Two-dimensional H₂⁺ at a bond length of 0.4 in an elliptical cavity: a lower bound from the local energy, built term by term

An electron moves in the xz plane around two fixed nuclei on the z axis: A, of charge 1, at z = −0.2, and B, of charge 1, at z = 0.2. Its distances are a from A and b from B. A hard wall confines it to a + b ≤ 1.2. E is the ground-state energy. In atomic units, without the constant Coulomb energy between A and B,
  H = −∇²/2 + V, with V = −1/a − 1/b.
A large variational calculation gives E ≈ −2.16138 (computed). The task is to prove a lower bound without a basis set.

The configurations are |a − b| ≤ 0.4 ≤ a + b ≤ 1.2. Let c = (a² + b² − 0.16)/(2ab), the cosine of the angle between the directions to A and B. The lowest state is unique and has no nodes, so it is a function of a and b that is symmetric in a and b. With Δ = ∇²,
  |∇a|² = 1, |∇b|² = 1, ∇a·∇b = c, Δa = 1/a, Δb = 1/b.

The local energy of φ = exp(−S) is
  W = Hφ/φ = V + ΔS/2 − |∇S|²/2.
For any state ψ of this form, integration by parts gives ⟨ψ|H − W|ψ⟩ = ∫|∇ψ − ψ∇φ/φ|²/2 ≥ 0, so E ≥ inf W (Barta's inequality). Here S must be finite inside the region. It may have cusps, but no kink across a line, which would add a delta function to W. W is concave in the coefficients of S, so optimizing them is a convex problem with one constraint for each configuration, and only a few constraints are active. Adding a multiple of f to S changes W at the rate Δf/2 − ∇S·∇f. It can raise the best bound by at most its coefficient times the sum of these rates, weighted by the active constraints' Lagrange multipliers. Limits are for ε → 0⁺. Where W diverges, the constraint is that its leading coefficient is not negative, and the rates are those of that coefficient. The rates use the printed coefficients. Multipliers and optimized values are only computed. The multipliers add up to 1, apart from those where W diverges, and negligible ones are left out. “Proved” means that W ≥ the bound, with its denominators cleared, was verified rigorously for all configurations by Bernstein subdivision. Proved bounds are rounded down, and the gaps and their percentages come from the bounds and E as printed.

Start with S = α(a + b) + β ln(1.2 − a − b), for which
  W = (α − 2)/(2a) + (α − 2)/(2b) − β/(2a(1.2 − a − b)) − β/(2b(1.2 − a − b)) − β/(1.2 − a − b)² − βc/(1.2 − a − b)² − (α − β/(1.2 − a − b))² − c(α − β/(1.2 − a − b))².
With β = −0.8 and α = 1, E ≥ −4.7 is proved, which leaves a gap of 2.5 to the computed E.
At the optimum, the active constraints are:
  (1) a = 0.622, b = 0.222 (on the axis, on the side of B): multiplier 1
  (2) a = 0.4 + ε, b = ε (at B): εW → α/2 − 5β/8 − 1, multiplier 20
Constraint (1) lies on a = 0.4 + b, where
  W = (α − 2)/(2b) + 5(α − 2)/(2(2 + 5b)) − 5β/(4b(2 − 5b)) − 25β/(2(2 − 5b)²) − 25β/(4(4 − 25b²)) − (2α − 5β/(2 − 5b))²/2.

Each new term comes from a scan of simple ones, with constants sized from the variational wave function. Every candidate in turn is added, with all the coefficients roughly optimized, and one is picked by how much of the gap it closes, with a penalty for a long Δf. The other candidates shown are sampled afterwards, favouring those that gain, but leaving out any that beat it or nearly tie. Pairs of the candidates shown are tried too, though some may be skipped. A pair is kept only if it looks clearly better than those tried that include the term picked and have no tiny coefficient. The search also tries dropping a term that it added earlier, or changing any constant in it. These tries are reported only when they are adopted.

Round 1. About 45 candidates are tried for a term γf, including these:
  f = (a − b)², Δf = 8 − 2a/b − 2b/a − 4c.
  f = ln(0.2 + (a − b)²), Δf = 4(2 − 35a² + 70ab − 35b²)/(5ab(1 + 5a² − 10ab + 5b²)²).
  f = b/(0.3 + a) + a/(0.3 + b), Δf = 1/(b(0.3 + a)) − b/(a(0.3 + a)²) − 2c/(0.3 + a)² + 2b/(0.3 + a)³ + 1/(a(0.3 + b)) − a/(b(0.3 + b)²) − 2c/(0.3 + b)² + 2a/(0.3 + b)³.
  f = 1/(a + b), Δf = −1/(a(a + b)²) − 1/(b(a + b)²) + 4(1 + c)/(a + b)³.
With all the coefficients optimized again:
  f | rates at (1), (2) | weighted sum | best γ | bound
  (a − b)² | −1.2, −0.4 | −9.2 | −0.28 | −2.21
  ln(0.2 + (a − b)²) | −3.2, −1.1 | −25 | −0.082 | −2.55
  b/(0.3 + a) + a/(0.3 + b) | −4.5, −1.5 | −35 | −0.072 | −2.65
  1/(a + b) | 21, −3.1 | −41 | −0.012 | −4.34
Keep (a − b)², so that S = α(a + b) + β ln(1.2 − a − b) + γ(a − b)².
With γ = −0.276, β = −0.977 and α = 0.566, E ≥ −2.217 is proved, which leaves a gap of 0.056.
At the optimum, the active constraints are:
  (1) a = 0.379, b = 0.09 (on the side of B): multiplier 0.79
  (2) a = 0.615, b = 0.326 (on the side of B): multiplier 0.21

Round 2. About 45 candidates are tried for a term δf, including these:
  f = ln(1.4 − a − b), Δf = −1/(a(1.4 − a − b)) − 1/(b(1.4 − a − b)) − 2(1 + c)/(1.4 − a − b)².
  f = (a + b)³, Δf = 3a²/b + 21a + 3b²/a + 21b + 12ac + 12bc.
  f = ln(0.2 + (a − b)²).
  f = ln(1.7 − a − b), Δf = −1/(a(1.7 − a − b)) − 1/(b(1.7 − a − b)) − 2(1 + c)/(1.7 − a − b)².
  f = ab/(a + b), Δf = −(8ab − 25a⁴ − 25a³b − 25ab³ − 25b⁴)/(25ab(a + b)³).
  f = 1/(a + b).
With all the coefficients optimized again:
  f | rates at (1), (2) | weighted sum | best δ | bound
  ln(1.4 − a − b) | −4.81, 20.5 | 0.51 | 0.035 | −2.200
  (a + b)³ | 4.8, −25 | −1.5 | −0.012 | −2.204
  ln(0.2 + (a − b)²) | −4.7, −0.79 | −3.9 | −0.0028 | −2.205
  ln(1.7 − a − b) | −3.45, 14.4 | 0.30 | 0.065 | −2.203
  ab/(a + b) | 0.86, −3.7 | −0.098 | −0.011 | −2.214
  1/(a + b) | 0.99, 19 | 4.8 | 0.00097 | −2.212
Some of their pairs, including the one that looked best, as δf + ηg:
  f | g | best δ, η | bound
  ln(1.7 − a − b) | ab/(a + b) | 0.076, −0.040 | −2.195
  (a + b)³ | ab/(a + b) | −0.015, −0.039 | −2.197
  (a + b)³ | 1/(a + b) | −0.020, 0.0028 | −2.177
  ln(1.4 − a − b) | 1/(a + b) | 0.048, 0.0021 | −2.186
Keep (a + b)³ and 1/(a + b), so that S = α(a + b) + β ln(1.2 − a − b) + γ(a − b)² + δ(a + b)³ + η/(a + b).
With η = 0.0028, δ = −0.02, γ = −0.271, β = −0.9982 and α = 0.5664, E ≥ −2.1771 is proved, which leaves a gap of 0.016.
At the optimum, the active constraints are:
  (1) a = 0.434, b = 0.145 (on the side of B): multiplier 0.72
  (2) a = 0.345, b = 0.055 (between A and B, on the side of B): multiplier 0.22
  (3) a = 0.66, b = 0.37 (on the side of B): multiplier 0.06
Constraint (2) lies on a = 0.2 + 0.5ℓ, b = 0.2 − 0.5ℓ for some ℓ, where
  W = 4γ − 8γ²ℓ² + (100α − 125β + 48δ − 625η − 200)/(20(2 + 5ℓ)) + 10γℓ/(2 + 5ℓ) + (100α − 125β + 48δ − 625η − 200)/(20(2 − 5ℓ)) − 10γℓ/(2 − 5ℓ).

Round 3. About 35 candidates are tried for a term ζf, including these:
  f = ln(0.03 + ab), Δf = −24(2 − 25a² − 25b²)/(ab(3 + 100ab)²).
  f = (a − b)⁴, Δf = 4(a − b)³/a − 4(a − b)³/b + 24(1 − c)(a − b)².
  f = ab/(0.1 + ab), Δf = 4(10ab − 1)(2 − 25a² − 25b²)/(5ab(1 + 10ab)³).
  f = ln(0.03 + a²) + ln(0.03 + b²), Δf = 4/(0.03 + a²) − 4a²/(0.03 + a²)² + 4/(0.03 + b²) − 4b²/(0.03 + b²)².
  f = ln(0.1 + a) + ln(0.1 + b), Δf = 1/(a(0.1 + a)) − 1/(0.1 + a)² + 1/(b(0.1 + b)) − 1/(0.1 + b)².
  f = ln(a² + b²), Δf = 16/(25(a² + b²)²).
With all the coefficients optimized again:
  f | rates at (1), (2), (3) | weighted sum | best ζ | bound
  ln(0.03 + ab) | −12, 26, −43 | −5.5 | −0.00063 | −2.1739
  (a − b)⁴ | 0.41, 1.3, 0.10 | 0.59 | 0.018 | −2.1658
  ab/(0.1 + ab) | −4.9, 10, −11 | −2.0 | −0.0026 | −2.1732
  ln(0.03 + a²) + ln(0.03 + b²) | −4.7, 58, −83 | 4.4 | 0.00048 | −2.1755
  ln(0.1 + a) + ln(0.1 + b) | −12, 37, −40 | −2.9 | −0.0011 | −2.1748
  ln(a² + b²) | −9.0, 23, −41 | −3.9 | −0.0011 | −2.1735
Keep (a − b)⁴, so that S = α(a + b) + β ln(1.2 − a − b) + γ(a − b)² + δ(a + b)³ + η/(a + b) + ζ(a − b)⁴.
With ζ = 0.0183, η = 0.0028, δ = −0.02, γ = −0.27363, β = −0.9988 and α = 0.5644, E ≥ −2.166 is proved, which leaves a gap of 0.0046.
The search went further, but those steps are left out, as each gained little or was not proved.

In all, S = 0.5644(a + b) − 0.9988 ln(1.2 − a − b) − 0.27363(a − b)² − 0.02(a + b)³ + 0.0028/(a + b) + 0.0183(a − b)⁴
gives E ≥ −2.166. The gap is 0.18% of the first one. Optimized, all the terms give −2.1658, and leaving out one that was added earlier would give:
  without (a − b)²: −2.81
  without (a + b)³: −2.200
  without 1/(a + b): −2.194